Quantum free energy of scalar vibrations on a two-dimensional net with coordination 4 and 6 at T = 1/10

The infinite net has sites A, B and C in each cell (r₁,r₂). The bonds are A–A(0,1), A–B(−1,−1), A–B(−1,1), A–C, A–C(0,−1), B–B(0,1), B–C, B–C(0,−1) and their translates, where a bare letter means cell 0. Each site has one displacement u, with mass 1. Bonds have energy ½κ(u − u′)², with κ = 1 on every bond. With ħ and Boltzmann's constant 1, bound W, the excess of the quantum over the classical free energy per mode.

Bounds are rounded outwards (lower ones down, upper ones up), and the gaps between them come from the printed numbers. The factor by which the site weights grow is rounded up to a multiple of 1/2.

W is the mean of g = T ln(sinh y/y), y = 5√x, over the eigenvalues x = ω² of D, the matrix of force constants. As a sum of T ln(1 + x/ν²) over Matsubara frequencies ν, g(x) has derivatives of alternating sign. The absolute entries of D map the site weights (3, 3, 2) to (34, 34, 20), at most 23/2 times as much, so x ≤ 23/2.

Summing the squares in a row of Dᵏ gives the diagonal of D²ᵏ.
At A and B, D²: 6² + 6×1² = 42; D⁴: 42² + 2×12² + 2×11² + 2×9² + 4² + 5×2² + 8×1² = 2500; D⁶: 316² + 2×124² + 2×108² + 2×70² + 68² + 4×34² + 28² + 2×14² + 6×12² + 4×4² + 12×2² + 4×1² = 175140.
At C, D²: 4² + 4×1² = 20; D⁴: 20² + 4×9² + 2×2² + 12×1² = 744; D⁶: 116² + 4×70² + 2×24² + 4×14² + 8×12² + 16×2² + 4×1² = 36212; D⁸: 744² + 4×528² + 2×212² + 4×149² + 4×112² + 4×108² + 4×37² + 4×36² + 4×34² + 2×32² + 2×28² + 4×16² + 14×4² + 4×3² + 4×2² + 4×1² = 1964400.

For k = 0, 1, …, the moments mₖ = ⟨xᵏ⟩ begin 1, 16/3, 104/3, 748/3, 5744/3, 46256/3, 386492/3, 3326416/3. The means of (23/2 − x)xᵏ begin 37/6, 80/3, 448/3, 2858/3, 6600, 48484.

A Gauss, Radau or Lobatto rule replaces the spectrum by a few weighted nodes with the same moments up to order K, fixing none, one or both ends of x's range as nodes. The others are the roots of a polynomial that is orthogonal under the weight which vanishes at those ends. The rule integrates a Hermite interpolant of g, whose remainder has one sign, so rules with a node at 0 give lower bounds and the others upper bounds.
K = 1: Lobatto gives (37/69) g(0) + (32/69) g(23/2), so W ≥ 0.622.
   Gauss gives g(16/3), so W ≤ 0.841.
K = 2: Radau gives (7/39) g(0) + (32/39) g(13/2), so W ≥ 0.780.
   Radau gives 0.8594 g(160/37) + (224/1593) g(23/2) ≈ 0.633 + 0.189, so W ≤ 0.822.
K = 3: Lobatto gives (59/483) g(0) + 0.8071 g(28/5) + (96/1357) g(23/2) ≈ 0 + 0.6996 + 0.0950, so W ≥ 0.794.
   Gauss, from the roots of 14x² − 145x + 288, gives 0.469038 g(2.67934) + 0.530962 g(7.67781) ≈ 0.252763 + 0.559245, so W ≤ 0.813.
K = 4: Radau, from the roots of 8x² − 98x + 263, gives (53/789) g(0) + 0.55467 g((49 − 3√33)/8) + 0.37816 g((49 + 3√33)/8) ≈ 0 + 0.38668 + 0.41701, so W ≥ 0.8036.
   Radau, from the roots of 1888x² − 17033x + 27936, gives 0.3561 g(2.155) + 0.6128 g(6.867) + 0.03112 g(23/2) ≈ 0.1657 + 0.6028 + 0.0418, so W ≤ 0.8103.
K = 5: Lobatto, from the roots of 6984x² − 75904x + 175559, gives 0.050250 g(0) + 0.45064 g(3.3383) + 0.481315 g(7.52997) + 0.017799 g(23/2) ≈ 0 + 0.28076 + 0.50097 + 0.02391, so W ≥ 0.8056.
   Gauss, from the roots of 477x³ − 7532x² + 33172x − 34740, gives 0.22486 g(1.5233) + 0.541091 g(5.3792) + 0.234044 g(8.8878) ≈ 0.0823 + 0.4574 + 0.2694, so W ≤ 0.8091.
K = 6: Radau, from the roots of 1737x³ − 31284x² + 168034x − 253277, gives 0.03362 g(0) + 0.3119 g(2.536) + 0.4966 g(6.198) + 0.1579 g(9.277) ≈ 0 + 0.1620 + 0.4585 + 0.1865, so W ≥ 0.8070.
   Radau, from the roots of 608707x³ − 8600532x² + 33208822x − 29370380, gives 0.17544 g(1.2575) + 0.4770 g(4.689) + 0.33787 g(8.1822) + 0.009672 g(23/2) ≈ 0.0560 + 0.3698 + 0.3699 + 0.0130, so W ≤ 0.8087.

Gaps are relative to the last row's midpoint, W ≈ 0.808, and some odd K are skipped.
K | W ≥ | W ≤ | gap/W
6 | 0.8070 | 0.8087 | 0.21%
7 | 0.80732 | 0.80828 | 0.12%
8 | 0.80769 | 0.80819 | 0.062%
10 | 0.80788 | 0.80806 | 0.022%
12 | 0.807946 | 0.808008 | 0.0077%
14 | 0.807968 | 0.807993 | 0.0031%
16 | 0.8079761 | 0.8079851 | 0.0011%
18 | 0.8079791 | 0.8079827 | 0.00045%
20 | 0.8079801 | 0.8079817 | 0.00020%
These rules and 20 exact moments took 0.2 s. The Wigner–Kirkwood series begins 20/9 − 325/27 + 233750/1701 − 1121875/567 ≈ −1851, with growing terms. Over a range of T, K = 8 gives:
T | W ≥ | W ≤
2/5 | 0.440397 | 0.440398
1/5 | 0.641183 | 0.641229
1/10 | 0.80769 | 0.80819
1/20 | 0.9248 | 0.9262
1/40 | 1.0004 | 1.0026

Doubling the mass of every B changes the moments to 1, 13/3, 143/6, 448/3, 8105/8, …, and K = 20 then gives 0.7041939 ≤ W′ ≤ 0.7041948. The reduced isotopic partition-function ratio r per B has ln r = 3(W − W′)/T, so 3.113559 ≤ ln r ≤ 3.113634, where Bigeleisen and Mayer's first-order formula gives 12.5.